Classical Heisenberg spins on the rock-salt lattice, with J₁ and J₂

The infinite rock-salt lattice consists of the integer points (x, y, z), of type A where x + y + z is even and B where it is odd, with metric R² = x² + y² + z². Each site has a classical unit vector S in three dimensions, and H = Σ J Sᵢ·Sⱼ, counting each pair once, with couplings labelled by symmetry class.

class | R² | example | pairs per site
1 | 1 | (0,0,0) to (1,0,0), A–B | 3
2 | 2 | (0,0,0) to (1,1,0), A–A | 3

Bound the ground-state energy per site, E₀, for (J₁, J₂) = (3, 2), (−4, 3), (1, 1) and (−10, 1).

Decimal bounds are rounded outwards (lower ones down, upper ones up). Gaps come from the printed bounds.

The Luttinger–Tisza method relaxes |S| = 1 on every site to ⟨|S|²⟩ = 1 on average. The energy is then a quadratic form in Fourier modes, so E₀ ≥ min λ(k), where λ is the lowest eigenvalue of Λ = ½ Σ J e^(ik·r), summed over the separations r from one sublattice to another. Here k·r = ux + vy + wz, and the sublattices are those of (0,0,0) and (1,0,0). The nonzero upper entries are
Λ₁₁ = 2J₂(cos u cos v + cos u cos w + cos v cos w)
Λ₁₂ = J₁(cos u + cos v + cos w)

Symmetric points of the zone, with some exact eigenvalues, are:
k₁ = (0°, 0°, 0°)
k₂ = (180°, 0°, 0°)
k₃ = (180°, 90°, 0°): −2J₂, 0
k₄ = (90°, 90°, 90°): 0 (×2)

For (3, 2), in terms of each class's mean C = ⟨Sᵢ·Sⱼ⟩, the energy per site is E = 9C₁ + 6C₂ ≥ −15. A squared sum of the spins a, b, c, … of a cluster is never negative, and averaging it over the cluster's symmetry images constrains these means. Brackets give the classes of its pairs. Elaborate squares can do better than simple ones, but are listed only where they match the best bound from λ.
On the tetrahedron a (0,0,0), b (1,0,0), c (1,1,0), d (1,0,1) [ab, bc, bd in class 1; ac, ad, cd in 2], ⟨|2a + 3b + 2c + 2d|²⟩ = 21 + 36C₁ + 24C₂, so L₁ = 7 + 12C₁ + 8C₂ ≥ 0. So E + 21/4 = (3/4)L₁ ≥ 0.
In floating point, λ = −4.8167, −5.6056, −4, 0 at the symmetric points. The least found is −5.6056, at k₂. That is weaker than the bound so far. The eigenvector at (180°, 0°, 0°) would need |S|² = (1.55, 0.45) on the sublattices.
Lyons and Kaplan fix ⟨|S|²⟩ on each type of site, so a shift of Λ’s diagonal that sums to zero costs unit spins nothing. Adding 3/4 on A and −3/4 on B lifts the least λ to −21/4, at k₁ and k₂.
Collinear spins at azimuth k·r + φ on the site at r (one φ for each sublattice), with k = (0°, 0°, 180°), φ = (0°, 180°), all at polar angle 90° (as whenever none is given), have C = (−1/3, −1/3) and E = −5. Coplanar spins with k = (180°, 0°, 0°), φ = (0°, 180°) and polar angles (66.7°, 142.2°) have C = (−0.500183, −0.124725) and E ≤ −5.2499. So −21/4 ≤ E₀ ≤ −5.2499. Relative to the size of the upper bound, the gaps were 186% (bonds) and 0.0019% (squares, at the level of rounding).

For (−4, 3), E = −12C₁ + 9C₂ ≥ −21.
On the sites of L₁, L₂ = ⟨|a − 2b + c + d|²⟩ = 7 − 12C₁ + 6C₂ ≥ 0.
On the sites of L₁, ⟨|a − b + c + d|²⟩ = 4 − 6C₁ + 6C₂, so L₃ = 2 − 3C₁ + 3C₂ ≥ 0. So E + 15/2 = (1/2)L₂ + 2L₃ ≥ 0.
Here λ = −6, −8, −6, 0 at the symmetric points. The least found is −8, at k₂. That is weaker than the bound so far. The eigenvector at (180°, 0°, 0°) would need |S|² = (8/5, 2/5) on the sublattices.
Adding 11/6 on A and −11/6 on B lifts the least λ to −43/6, at k₁ and k₂. A grid of N steps along each reciprocal period misses at most B(2π/N)²/8, where B sums bounds on Λ's second derivatives in those phases. With B = 36, the grid N = 8192 (refined only where needed, in interval arithmetic) has the least λ = −43/6, and so proves E₀ ≥ −7.1667, in 0.5 s.
Collinear spins with k = (180°, 0°, 0°), φ = (0°, 0°) have C = (1/3, −1/3) and E = −7. Coplanar spins with k = (180°, 0°, 0°), φ = (0°, 0°) and polar angles (71.8°, 45.4°) have C = (0.444775, −0.203263) and E ≤ −7.1666. So −7.1667 ≤ E₀ ≤ −7.1666. The gaps were 193% (bonds), 4.7% (squares) and 0.0014% (Lyons–Kaplan, all from the grid and rounding).

For (1, 1), E = 3C₁ + 3C₂ ≥ −6.
On the sites of L₁, ⟨|a + b + c + d|²⟩ = 4 + 6C₁ + 6C₂, so L₄ = 2 + 3C₁ + 3C₂ ≥ 0. So E + 2 = L₄ ≥ 0.
Here λ = −1.2426, −2.4142, −2, 0 at the symmetric points. The least found is −2.4142, at k₂. That is weaker than the bound so far. The eigenvector at (180°, 0°, 0°) would need |S|² = (1.71, 0.29) on the sublattices.
Adding 1 on A and −1 on B lifts the least λ to −2, at k₁ and k₂.
Collinear spins with k = (180°, 0°, 0°), φ = (0°, 180°) have C = (−1/3, −1/3) and E = −2. So E₀ = −2. The gaps were 200% (bonds) and 0 (squares).

For (−10, 1), E = −30C₁ + 3C₂ ≥ −33.
On the right triangle a (0,0,0), b (1,0,0), c (1,1,0) [ab, bc in 1; ac in 2], ⟨|a − 2b + c|²⟩ = 6 − 8C₁ + 2C₂, so L₅ = 3 − 4C₁ + C₂ ≥ 0. So E + 27 = 3L₅ + 18(1 − C₁) ≥ 0.
Here λ = −27.1496, −11.0499, −2, 0 at the symmetric points. The least found is −27.1496, at k₁. That is weaker than the bound so far. The eigenvector at (0°, 0°, 0°) would need |S|² = (0.90, 1.10) on the sublattices.
Adding −3 on A and 3 on B lifts the least λ to −27, at k₁.
Collinear spins with k = (0°, 0°, 0°), φ = (0°, 0°) have C = (1, 1) and E = −27. So E₀ = −27. The gaps were 22% (bonds) and 0 (squares).